Delsarte–Yudin and Cohn–Woo three-point bounds for 48 particles on the sphere S⁶ with the Yukawa repulsion exp(−3r)/r

N = 48 classical particles lie on the unit sphere in ℝ⁷, and r is the chord between two. The energy E sums exp(−3r)/r over all 1128 pairs, and E₀ is its minimum.

Bounds are rounded outwards (lower ones down, upper ones up). The percentages that pairs and triples leave or close come from the printed bounds, and shares of the slack are rounded so that they add up.

Write exp(−3r)/r as f(t), with t = x·y = 1 − r²/2. The zonal polynomials of S⁶ are P₁ = t, P₂ = (7t² − 1)/6, P₃ = (3t³ − t)/2, P₄ = (33t⁴ − 18t² + 1)/16, P₅ = (143t⁵ − 110t³ + 15t)/48, … By the addition theorem, each structure factor S_k = 1 + (1/24) Σ_pairs P_k(t) is a sum of squares. For h = Σ c_k P_k,
E = 1152 c₀ − 24 h(1) + Σ_pairs (f − h) + 24 Σ_(k≥1) c_k S_k,
so E₀ ≥ 1152 c₀ − 24 h(1) if h ≤ f and c₁, c₂, … ≥ 0.

Where should h touch f? The uniform moments are ⟨t^j⟩ = 0, 1/7, 0, 1/21, 0, … If S₁ to S_m vanished, a particle's 47 partners would have Σ t^j = 48⟨t^j⟩ − 1 = −1, 41/7, −1, 9/7, −1, … up to j = m. Rule m, the Gauss or Radau quadrature for these sums, puts w partners at each root t of a polynomial. As f's derivatives are nonnegative, its Hermite interpolant there is an h ≤ f. Each has c_k ≥ 0, and proves E₀ ≥ 24 Σ w f. The last column is the rule's own 1 + Σ w P_(m+1)(t), which no real configuration can make negative. All entries are calculated from the unrounded t and w.
m | polynomial | t (w) | f(t) | lower bound | S_(m+1)
1 | 47t + 1 | −0.021 (47) | 0.009613 | 10.84 | −6.8
2 | (t + 1)(161t − 17) | −1 (5.39), 0.106 (41.61) | 0.001239, 0.01353 | 13.66 | −6.5
3 | 140t² + 21t − 17 | −0.431 (19.96), 0.281 (27.04) | 0.003691, 0.02288 | 16.613 | −0.88
4 | (t + 1)(153t² + 8t − 17) | −1 (0.7), −0.361 (21.8), 0.308 (24.51) | 0.001239, 0.004300, 0.02494 | 16.942 | 0.71
At m = 5, 39t³ + 63t² + t − 7 has a root outside (−1, 1). Rule 4 has S₆ = 3.2, S₇ = −0.017, S₈ = 0.82, S₉ = 0.47, S₁₀ = 2.0. Imposing S_k ≥ 0 up to k = 18 gives 16.942.

For an explicit h of degree 4, round the nodes to −1, −0.4, −0.4, 0.3, 0.3 (doubled where h is tangent). Calculated unrounded and shown to 6 decimals, f's divided differences are
order 0: 0.001239, 0.003947, 0.003947, 0.024285, 0.024285
order 1: 0.004513, 0.008486, 0.029055, 0.078921
order 2: 0.006622, 0.029383, 0.071238
order 3: 0.017509, 0.059792
order 4: 0.032526
h = 0.001239 + 0.004513(t + 1) + 0.006622(t + 1)(t + 0.4) + 0.017509(t + 1)(t + 0.4)² + 0.032526(t + 1)(t + 0.4)²(t − 0.3)
= 0.009641 + 0.026429t + 0.051798t² + 0.066298t³ + 0.032526t⁴
= 0.01859 + 0.048528 P₁ + 0.059606 P₂ + 0.044198 P₃ + 0.01577 P₄.
Here f − h = (t + 1)(t + 0.4)²(t − 0.3)² f⁽⁵⁾(ξ)/120 ≥ 0, h(1) = 0.186692 and E₀ ≥ 16.93.

Could real particles follow rule 4? Call its shells A, B, C. The polynomials ℓ_a = Σ ℓ_ak P_k that are 1 on shell a and 0 on the others are 0.0379 + 0.0625 P₁ + 1.0246 P₂, 0.3867 − 1.6177 P₁ − 2.0043 P₂, 0.5754 + 1.5552 P₁ + 0.9798 P₂. Sums of their products would be uniform averages, so a pair in shell c, at t, would carry 48 Σ ℓ_ak ℓ_bk P_k(t)/n_k − ℓ_a(1)δ_bc − ℓ_b(1)δ_ac triangles with the other sides a and b, where n_k = 1, 7, 27 counts harmonics. The table uses the unrounded t and ℓ, and takes each triangle on one of its sides.
ab on c | Gram determinant | count
AA on A | −4 | −0.342
AB on A | −1.851 | 0.982
AC on A | −0.479 | −0.944
BB on A | −0.52 | −3.626
BC on A | −0.003 | 24.439
CC on A | −0.38 | 1.013
BB on B | 0.516 | 7.071
BC on B | 0.725 | 13.84
CC on B | 0.612 | 9.887
CC on C | 0.774 | 14.687
The count is negative for AA on A, AC on A and BB on A. The count is positive, although a negative determinant forbids the triangle, for AB on A, BC on A and CC on A.

For three distinct particles x, y, z let u = x·y, v = x·z, p = y·z − uv and q = (1 − u²)(1 − v²). The zonal polynomials of the azimuths about x become Q₀ = 1, Q₁ = p, Q₂ = (6p² − q)/5, Q₃ = (8p³ − 3pq)/5, Q₄ = (80p⁴ − 48p²q + 3q²)/35, Q₅ = (24p⁵ − 20p³q + 3pq²)/7, … Averaged over triples, M_k[i, j] = 46⟨u^i v^j Q_k⟩ + ⟨u^(i+j) (1 − u²)^k⟩ is positive semidefinite, by the same addition theorem, and the Gram determinant requires q ≥ p². A semidefinite program adds this up to total degree D, and interval arithmetic verifies its bound.
D | moments | nearest shells t (w) with w > 0.06, uncertified | lower bound | seconds
8 | 40 | −1 (0.6), −0.85 (0.3), −0.36 (21.7), 0.31 (24.4) | 16.965 | 0.4
10 | 66 | −1 (0.4), −0.86 (0.5), −0.37 (18.5), −0.24 (3.5), 0.31 (24) | 16.9920 | 1.8
12 | 101 | …, −0.83 (0.2), −0.56 (2.7), −0.32 (19.5), 0.12 (0.9), 0.32 (23.2) | 17.0075 | 5.9
14 | 146 | …, −0.61 (1.7), −0.34 (19.5), −0.12 (1.2), 0.15 (1.7), 0.32 (22.3) | 17.0182 | 12
16 | 203 | …, −0.42 (3.1), −0.32 (17.5), 0.1 (0.6), 0.25 (4.4), 0.33 (19.2) | 17.0202 | 26

The best of 1000 numerical descents has, numerically, 5 kinds of site (15 + 15 + 10 + 5 + 3), with t from −0.989 to 0.430. Its verified energy gives 17.0202 ≤ E₀ ≤ 17.0894. Random positions average 26.822, so the correlation energy (the amount that the upper bound saves) is 9.733. Pairs alone leave 1.5% of the correlation energy. Triples close 15.6% of that at D = 8, 33.9% at D = 10, 44.4% at D = 12, 51.7% at D = 14 and 53.1% at D = 16, leaving 0.71%.

At D = 10 the gain over pairs (uncertified) falls to 82% without M₀, 20% without M₁, 48% without M₂ and 32% without M₃. It stays above 95% without any one of q ≥ p², M₄ and M₅. At D = 16, S₁ to S₈ are 0, 0.00080, 0, 0.061, 0.81, 2.9, 0.31, 0.77 in the relaxed optimum (where 0 means under 10⁻⁴) and 0.00011, 0.0027, 0.0048, 0.14, 0.76, 2.8, 0.34, 0.81 in the trial. On the trial, the certificate's slack comes from M₃ (37%), penalized triangles (33%), M₁ (12%), M₂ (11%), M₄ (6%) and smaller terms (1%). No pair's slack can exceed the gap, so interval bounds on it show that a ground state has every r ≥ 0.4.